LiHe₃⁸⁺ as an irregular planar cluster: a lower bound from the local energy, built term by term

An electron moves around these fixed nuclei, with positions (x, y, z) in bohr:
  1: charge 3 at (−0.7, 0, 0)
  2: charge 2 at (0.2, −0.5, 0)
  3: charge 2 at (0.6, 0.6, 0)
  4: charge 2 at (1.5, −0.1, 0)
E is the ground-state energy. In atomic units, without the constant repulsion between the nuclei, H = −∇²/2 + V, where V is the sum over the nuclei of −(charge)/(distance from the nucleus). Write Δ for ∇².
A variational calculation with many Gaussians gives E ≈ −9.21 (computed). The task is to prove a lower bound without a basis set.

Terms that are alike share a coefficient, and are written as sums:
  Σ_A is over nucleus 1
  Σ_B is over nucleus 2
  Σ_C is over nucleus 3
  Σ_D is over nucleus 4
  Σ_K is over the pair (1, 2), 1.0 apart
  Σ_N is over the pair (2, 4), 1.4 apart
  Σ_T is over the triple (1, 2, 3)
Inside a sum, a, b and d are the electron's distances from the first, second and third nucleus. So |∇a| = 1 and Δa = 2/a, and c = ∇a·∇b is the cosine of the angle between the directions to the two nuclei. Also r² = x² + y² + z².

The local energy of φ = exp(−S) is
  W = Hφ/φ = V + ΔS/2 − |∇S|²/2.
For any state ψ, integration by parts gives ⟨ψ|H − W|ψ⟩ = ∫|∇ψ − ψ∇φ/φ|²/2 ≥ 0, so E ≥ inf W (Barta's inequality). Here S must be finite inside the region. It may have cusps, but no kink across a surface, which would add a delta function to W. W is concave in the coefficients of S, so optimizing them is a convex problem with one constraint for each configuration, and only a few constraints are active. Adding a multiple of f to S changes W at the rate Δf/2 − ∇S·∇f. It can raise the best bound by at most its coefficient times the sum of these rates, weighted by the active constraints' Lagrange multipliers. Limits are for ε → 0⁺. Where W diverges, the constraint is that its leading coefficient is not negative, and the rates are those of that coefficient. The rates use the printed coefficients. Multipliers and optimized values are only computed. The multipliers add up to 1, apart from those where W diverges, and negligible ones are left out. “Proved” means that W ≥ the bound was verified for all configurations by interval arithmetic on boxes, with 1/r as a coordinate far away, and with each pole bounded through its coefficient. Proved bounds are rounded down, and the gaps and their percentages come from the bounds and E as printed.

Start with S = α Σ_A(a) + β Σ_B(a) + γ Σ_C(a) + δ Σ_D(a), a product of orbitals on all the nuclei. W's poles at the nuclei must not be negative, so α ≥ 3, β ≥ 2, γ ≥ 2 and δ ≥ 2. But far away all the ∇a are parallel, so |∇S|² tends to at least 81, and the best bound is only −81/2. S needs each cusp only near its own nucleus.

Each new term comes from a scan of simple ones, with additive constants sized from the variational calculation. Every candidate in turn is added, with all the coefficients roughly optimized, and one is picked by how close its bound comes to the computed E, with a penalty for a long formula. The other candidates shown are sampled afterwards, favouring those that gain, but leaving out any that beat it or nearly tie. Pairs of the candidates shown are tried too, though some may be skipped. A pair is kept only if it looks clearly better than those tried that include the term picked and have no tiny coefficient. The search also tries dropping a term that it added earlier. These tries are reported only when they are adopted.

Round 1. About 430 candidates are tried for a term ηf, including these:
  f = Σ_K(1/(1 + ab)), Δf = Σ_K(−2a/(b(1 + ab)²) − 2b/(a(1 + ab)²) − 2c/(1 + ab)² + 2a²/(1 + ab)³ + 2b²/(1 + ab)³ + 4abc/(1 + ab)³).
  f = ln(2 Σ_A(exp(−1.5a)) + Σ_B(exp(−1.5a)) + Σ_C(exp(−1.5a)) + Σ_D(exp(−1.5a))).
  f = Σ_K(a/(0.5 + b)), Δf = Σ_K(2/(a(0.5 + b)) − 2a/(b(0.5 + b)²) − 2c/(0.5 + b)² + 2a/(0.5 + b)³).
  f = Σ_T(abd/(a + b + d)²).
  f = √(1 + r²), Δf = 3/√(1 + r²) − r²/((1 + r²)√(1 + r²)).
  f = Σ_T(1/(a + b + d)).
With all the coefficients optimized again:
  f | best η | bound
  Σ_K(1/(1 + ab)) | −4.5 | −23.2
  ln(2 Σ_A(exp(−1.5a)) + Σ_B(exp(−1.5a)) + Σ_C(exp(−1.5a)) + Σ_D(exp(−1.5a))) | −2.5 | −9.6
  Σ_K(a/(0.5 + b)) | −1.2 | −22.9
  Σ_T(abd/(a + b + d)²) | 12 | −11.6
  √(1 + r²) | −9.2 | −11.4
  Σ_T(1/(a + b + d)) | −12 | −34.2
Keep ln(2 Σ_A(exp(−1.5a)) + Σ_B(exp(−1.5a)) + Σ_C(exp(−1.5a)) + Σ_D(exp(−1.5a))), so that S = α Σ_A(a) + β Σ_B(a) + γ Σ_C(a) + δ Σ_D(a) + η ln(2 Σ_A(exp(−1.5a)) + Σ_B(exp(−1.5a)) + Σ_C(exp(−1.5a)) + Σ_D(exp(−1.5a))).
With η = −2.5, δ = 0.03, γ = −0.06, β = −0.02 and α = −0.08, E ≥ −9.61 is proved, which leaves a gap of 0.40 to the computed E.
At the optimum, the active constraints are:
  (1) (0.2, −0.475, 0.33), 0.33 from nucleus 2: multiplier 0.57
  (2) (−0.69, 0.17, 0.2), 0.26 from nucleus 1: multiplier 0.43

Round 2. About 420 candidates are tried for a term ζf, including these:
  f = Σ_K(ln(a + b)), Δf = Σ_K(2/(a(a + b)) + 2/(b(a + b)) − 2(1 + c)/(a + b)²).
  f = ln(0.2 Σ_A(exp(−1.5a)) + Σ_B(exp(−1.5a)) + Σ_C(exp(−1.5a)) + Σ_D(exp(−1.5a))).
  f = √(1 + r²).
  f = Σ_B(√(1 + a²)), Δf = Σ_B(3/√(1 + a²) − a²/((1 + a²)√(1 + a²))).
  f = ln(Σ_A(exp(−3a)) + 1.5 Σ_B(exp(−3a)) + Σ_C(exp(−3a)) + Σ_D(exp(−3a))).
With all the coefficients optimized again:
  f | rates at (1), (2) | weighted sum | best ζ | bound
  Σ_K(ln(a + b)) | −0.40, −1.1 | −0.70 | −0.20 | −9.48
  ln(0.2 Σ_A(exp(−1.5a)) + Σ_B(exp(−1.5a)) + Σ_C(exp(−1.5a)) + Σ_D(exp(−1.5a))) | −0.27, 0.64 | 0.12 | 0.25 | −9.59
  √(1 + r²) | 0.12, 0.13 | 0.12 | 1.3 | −9.47
  Σ_B(√(1 + a²)) | 0.69, −0.71 | 0.088 | 0.79 | −9.55
  ln(Σ_A(exp(−3a)) + 1.5 Σ_B(exp(−3a)) + Σ_C(exp(−3a)) + Σ_D(exp(−3a))) | −1.2, −0.94 | −1.1 | −0.20 | −9.53
Keep √(1 + r²), so that S = α Σ_A(a) + β Σ_B(a) + γ Σ_C(a) + δ Σ_D(a) + η ln(2 Σ_A(exp(−1.5a)) + Σ_B(exp(−1.5a)) + Σ_C(exp(−1.5a)) + Σ_D(exp(−1.5a))) + ζ√(1 + r²).
With ζ = 1.3, η = −2.9, δ = −0.04, γ = −0.51, β = −0.44 and α = −0.67, E ≥ −9.48 is proved, which leaves a gap of 0.27.
At the optimum, the active constraints are:
  (1) (0.17, −0.71, 0.42), 0.47 from nucleus 2: multiplier 0.5
  (2) (0.21, −0.25, 0), 0.25 from nucleus 2: multiplier 0.21
  (3) (−0.72, 0.4, 0), 0.40 from nucleus 1: multiplier 0.17
  (4) (−0.63, 0.11, 0), 0.13 from nucleus 1: multiplier 0.12

Round 3. About 410 candidates are tried for a term κf, including these:
  f = ln(Σ_A(exp(−4a)) + Σ_B(exp(−4a)) + 0.1 Σ_C(exp(−4a)) + Σ_D(exp(−4a))).
  f = xy/(0.2 + r²), Δf = 8r²xy/(0.2 + r²)³ − 14xy/(0.2 + r²)².
  f = Σ_N(1/(a + b)), Δf = Σ_N(−2/(a(a + b)²) − 2/(b(a + b)²) + 4(1 + c)/(a + b)³).
One more from the sample is left out, because its weighted sum of rates is unreliable.
With all the coefficients optimized again:
  f | rates at (1), (2), (3), (4) | weighted sum | best κ | bound
  ln(Σ_A(exp(−4a)) + Σ_B(exp(−4a)) + 0.1 Σ_C(exp(−4a)) + Σ_D(exp(−4a))) | 3.5, −11, 3.0, −19 | −2.3 | −0.056 | −9.351
  xy/(0.2 + r²) | 0.44, 3.1, 3.0, 3.5 | 1.8 | 0.047 | −9.399
  Σ_N(1/(a + b)) | 0.69, −1.5, 0.32, −0.022 | 0.082 | 0.10 | −9.467
Keep ln(Σ_A(exp(−4a)) + Σ_B(exp(−4a)) + 0.1 Σ_C(exp(−4a)) + Σ_D(exp(−4a))), so that S = α Σ_A(a) + β Σ_B(a) + γ Σ_C(a) + δ Σ_D(a) + η ln(2 Σ_A(exp(−1.5a)) + Σ_B(exp(−1.5a)) + Σ_C(exp(−1.5a)) + Σ_D(exp(−1.5a))) + ζ√(1 + r²) + κ ln(Σ_A(exp(−4a)) + Σ_B(exp(−4a)) + 0.1 Σ_C(exp(−4a)) + Σ_D(exp(−4a))).
With κ = −0.056, ζ = 1.2, η = −2.57, δ = 0.02, γ = −0.47, β = −0.423 and α = −0.475, E ≥ −9.355 is proved, which leaves a gap of 0.15.

So far, S = −0.475 Σ_A(a) − 0.423 Σ_B(a) − 0.47 Σ_C(a) + 0.02 Σ_D(a) − 2.57 ln(2 Σ_A(exp(−1.5a)) + Σ_B(exp(−1.5a)) + Σ_C(exp(−1.5a)) + Σ_D(exp(−1.5a))) + 1.2√(1 + r²) − 0.056 ln(Σ_A(exp(−4a)) + Σ_B(exp(−4a)) + 0.1 Σ_C(exp(−4a)) + Σ_D(exp(−4a)))
gives E ≥ −9.355. The gap is 1.6% of the binding energy, −E.

The search went further. Those steps are left out, as each gained little or was not proved, but they did lead to a better bound. The best one proved is E ≥ −9.315, which leaves a gap of 0.11, and comes from
  S = −0.13 Σ_A(a) − 0.334 Σ_B(a) − 0.374 Σ_C(a) + 0.1 Σ_D(a) − 2.54 ln(2 Σ_A(exp(−1.5a)) + Σ_B(exp(−1.5a)) + Σ_C(exp(−1.5a)) + Σ_D(exp(−1.5a))) + 0.96√(1 + r²) − 0.052 ln(Σ_A(exp(−4a)) + Σ_B(exp(−4a)) + 0.1 Σ_C(exp(−4a)) + Σ_D(exp(−4a))) + 0.1 Σ_D(1/(0.2 + a²)) − 0.4 Σ_K(a/(2 + b)) + 0.16 ln(Σ_A(exp(−1.5a)) + Σ_B(exp(−1.5a)) + Σ_C(exp(−1.5a)) + 5 Σ_D(exp(−1.5a))).